Relaxation rate of a kinetically constrained spin chain

In equilibrium the sites of an infinite chain independently hold 0 or 1, with probabilities 2/5 and 3/5. Site i is redrawn at rate 1 in the surroundings 0·11, 1·10, 1·11 and at rate 2 in the surroundings 0·10, 1·00, 1·01 (the dot is site i), and is frozen otherwise. Bound the generator's gap Δ.

All bounds are rounded outwards (lower ones down, upper ones up). The percentage width comes from the printed bounds.

Minus the generator is H = Σhᵢ, where hᵢ = g(1 − average over site i), and the rate g depends on the context, which is written with a dot for that site. A site with 11 on its right is always mobile, so that string can spread to free any site, and only constants are invariant.

On 2 free sites (in parentheses) between fixed ones, the slowest blocks of H are
0(00,01,10,11)10: [[6,−6,0,0], [−4,7,0,−3], [0,0,3,−3], [0,−2,−2,4]]/5, characteristic polynomial x(5x − 6)(5x² − 14x + 5), eigenvalues 0, (7 − 2√6)/5, 6/5, (7 + 2√6)/5
0(00,01,10,11)11: [[3,−3,0,0], [−2,5,0,−3], [0,0,3,−3], [0,−2,−2,4]]/5, characteristic polynomial x(x − 1)(5x² − 10x + 3), eigenvalues 0, (5 − √10)/5, 1, (5 + √10)/5
1(00,01,10,11)00 (and 1 more with this spectrum): [[6,0,−6,0], [0,3,0,−3], [−4,0,10,−6], [0,−2,−4,6]]/5, characteristic polynomial x(25x³ − 125x² + 168x − 60), eigenvalues 0, 0.574, 1.36, 3.06
1(00,01,10,11)10: [[12,−6,−6,0], [−4,7,0,−3], [−4,0,7,−3], [0,−2,−2,4]]/5, characteristic polynomial x(5x − 7)(5x² − 23x + 20), eigenvalues 0, (23 − √129)/10, 7/5, (23 + √129)/10
1(00,01,10,11)11: [[9,−3,−6,0], [−2,5,0,−3], [−4,0,7,−3], [0,−2,−2,4]]/5, characteristic polynomial x(x − 1)(5x² − 20x + 17), eigenvalues 0, 1, (10 − √15)/5, (10 + √15)/5

On 3 free sites, the slowest blocks of H are
0(000,001,010,011,100,101,110,111)10: [[6,−6,0,0,0,0,0,0], [−4,7,0,−3,0,0,0,0], [0,0,9,−3,0,0,−6,0], [0,−2,−2,7,0,0,0,−3], [0,0,0,0,12,−6,−6,0], [0,0,0,0,−4,7,0,−3], [0,0,−4,0,−4,0,11,−3], [0,0,0,−2,0,−2,−2,6]]/5, eigenvalues 0, 0.267, 0.953, 1.21, 1.75, …
0(000,001,010,011,100,101,110,111)11: [[3,−3,0,0,0,0,0,0], [−2,5,0,−3,0,0,0,0], [0,0,9,−3,0,0,−6,0], [0,−2,−2,7,0,0,0,−3], [0,0,0,0,9,−3,−6,0], [0,0,0,0,−2,5,0,−3], [0,0,−4,0,−4,0,11,−3], [0,0,0,−2,0,−2,−2,6]]/5, characteristic polynomial x(x − 1)(625x⁶ − 6250x⁵ + 23975x⁴ − 44780x³ + 42063x² − 18018x + 2457), eigenvalues 0, 0.243, 0.837, 1, 1.38, …
1(000,001,010,011,100,101,110,111)00 (and 1 more with this spectrum): [[6,0,0,0,−6,0,0,0], [0,12,0,−6,0,−6,0,0], [0,0,9,−6,0,0,−3,0], [0,−4,−4,11,0,0,0,−3], [−4,0,0,0,10,0,−6,0], [0,−4,0,0,0,7,0,−3], [0,0,−2,0,−4,0,12,−6], [0,0,0,−2,0,−2,−4,8]]/5, eigenvalues 0, 0.422, 1.07, 1.27, 2.23, …

A short certificate, checked exactly, is M = 0.18{h₁,h₂} + 0.53{h₂,h₃} + 0.29{h₃,h₄} + 0.35{h₁,h₃} + 0.65{h₂,h₄} + {h₁,h₄} + ΣᵢΣ_P aᵢ(P) g(P) Pᵢ ≥ 0, where h = Σg(P) P, with one projector P for each context:
context | g | a₁, a₂, a₃, a₄ | g − Σa
0·10 | 2 | 0.25, 0.9, 0.58, 0.23 | 0.04
0·11 | 1 | 0.06, 0.35, 0.45, 0.1 | 0.04
1·00 | 2 | 0.2, 0.65, 0.8, 0.31 | 0.04
1·01 | 2 | −0.15, 0.4, 1.4, 0.31 | 0.04
1·10 | 1 | 0.39, 0, 0.45, 0.12 | 0.04
1·11 | 1 | −0.05, 0.55, 0.3, 0.16 | 0.04
The anticommutators have total weight 1 at each distance up to 3, as in H², and farther terms commute and have products ≥ 0. So the translates of M add up to at most H² − 0.04H, and Δ ≥ 0.04.

Upper bounds. A test function Σₓe^(ikx)uₓ gives Δ ≤ f/S, its Dirichlet form over its variance, per site. Below, [w] is 1 where the string w occurs and 0 elsewhere. For u = [000000] at k = 0, f sums probability × rate × |change|² over one direction of each move that contributes: 00000(1→0)10 0.001475 × 4/5 × 1; 00000(1→0)11 0.002212 × 2/5 × 1; 1(1→0)00000 288/78125 × 4/5 × 1. S is the Fourier sum of the covariances at all distances, and both come from unrounded values. The best few distinct bounds from each length of string, with k the best multiple of π/2 or π/3 for each u:
u | mean | covariance at distance 0, 1, … | k | S | f | Δ ≤
[0] | 2/5 | 6/25 | 0 | 6/25 | 882/3125 | 147/125
[00] | 4/25 | 84/625, 24/625 | 0 | 132/625 | 612/3125 | 51/55
[01] | 6/25 | 114/625, −36/625 | 0 | 42/625 | 54/625 | 9/7
[000] | 8/125 | 936/15625, 336/15625, 96/15625 | 0 | 72/625 | 0.078336 | 17/25
[101] | 18/125 | 0.123, −324/15625, 216/15625 | π | 3006/15625 | 3186/15625 | 177/167
[0000] | 16/625 | 0.0249, 0.00958, 0.00344, 0.000983 | 0 | 20688/390625 | 2448/78125 | 255/431
[00000] | 32/3125 | 0.0101, 0.00399, 0.00153, 0.000551, … | 0 | 0.02260 | 0.01253 | 0.555
[000000] | 64/15625 | 0.00408, 0.00162, 0.000639, 0.000245, … | 0 | 0.009317 | 0.005014 | 0.539
Optimizing u on 2, 3, 7, 9 sites (2, 4, 64, 256 parameters, 0.4 s) gives Δ ≤ 0.879, 0.524, 0.325, 0.294 at k = 0.

Lower bounds. Let εₘ be the least nonzero level of m consecutive terms with the worst fixed boundary. Terms more than 2 apart commute, so their products are ≥ 0, and ‖h‖ ≤ 2. Squaring the block and adding its translates, as Knabe did, then gives Δ ≥ (mεₘ − 2² × 2)/(m − 2), which no length below makes positive. More flexibly, a semidefinite program makes Σᵢⱼhᵢhⱼ/(m − |i − j|) − γΣhᵢ/m + Y⊗1 − 1⊗Y ≥ 0 on the block, where Y acts on the excited states of m − 1 terms, within each class of strings that they connect. Over all translates Y cancels and only distant products are missing, so H² ≥ γH and Δ ≥ γ.
m | largest matrix | εₘ ≥ | that boundary | unknowns in Y | γ | seconds
3 | 8 | 0.2425 | 0…11 | 42 | 0.0801 | 0.05
4 | 16 | 0.1880 | 0…11 | 210 | 0.0866 | 0.08
5 | 32 | 0.1592 | 0…11 | 930 | 0.0870 | 0.5
6 | 64 | 0.1417 | 0…11 | 3906 | 0.0871 | 15
7 | 128 | 0.1302 | 0…11 | – | not run | 0.06
8 | 256 | 0.1221 | 0…11 | – | not run | 0.4

What mattered at m = 5. Each version of that inequality is limited by a worst block state (uncertified), whose products at distance 0, 1, … add up to about the best γ, in units of its energy. With Y = 0 it has 11, 28, 31, 23, 7% of its energy on successive terms (averaged over degenerate states), whereas Y forces equal shares.
version | % of its energy in the leading contexts | products by distance | γ
Y = 0 | 1·00: 86, 1·10: 7, 1·01: 4, 0·10: 2, the rest: 1 | 1.913, −2.127, 0.111, 0.014, 0.001 | none
no products beyond distance 2 | 0·11: 63, 0·10: 21, 1·11: 6, 1·10: 4, the rest: 6 | 1.2738, −1.1792, −0.0105 | 0.0841
full | 0·11: 63, 0·10: 22, 1·11: 5, 1·10: 4, the rest: 6 | 1.2781, −1.1805, −0.0129, 0.0022, 0.0002 | 0.0870

So 0.0871 ≤ Δ ≤ 0.294, a width of 70% of the upper bound.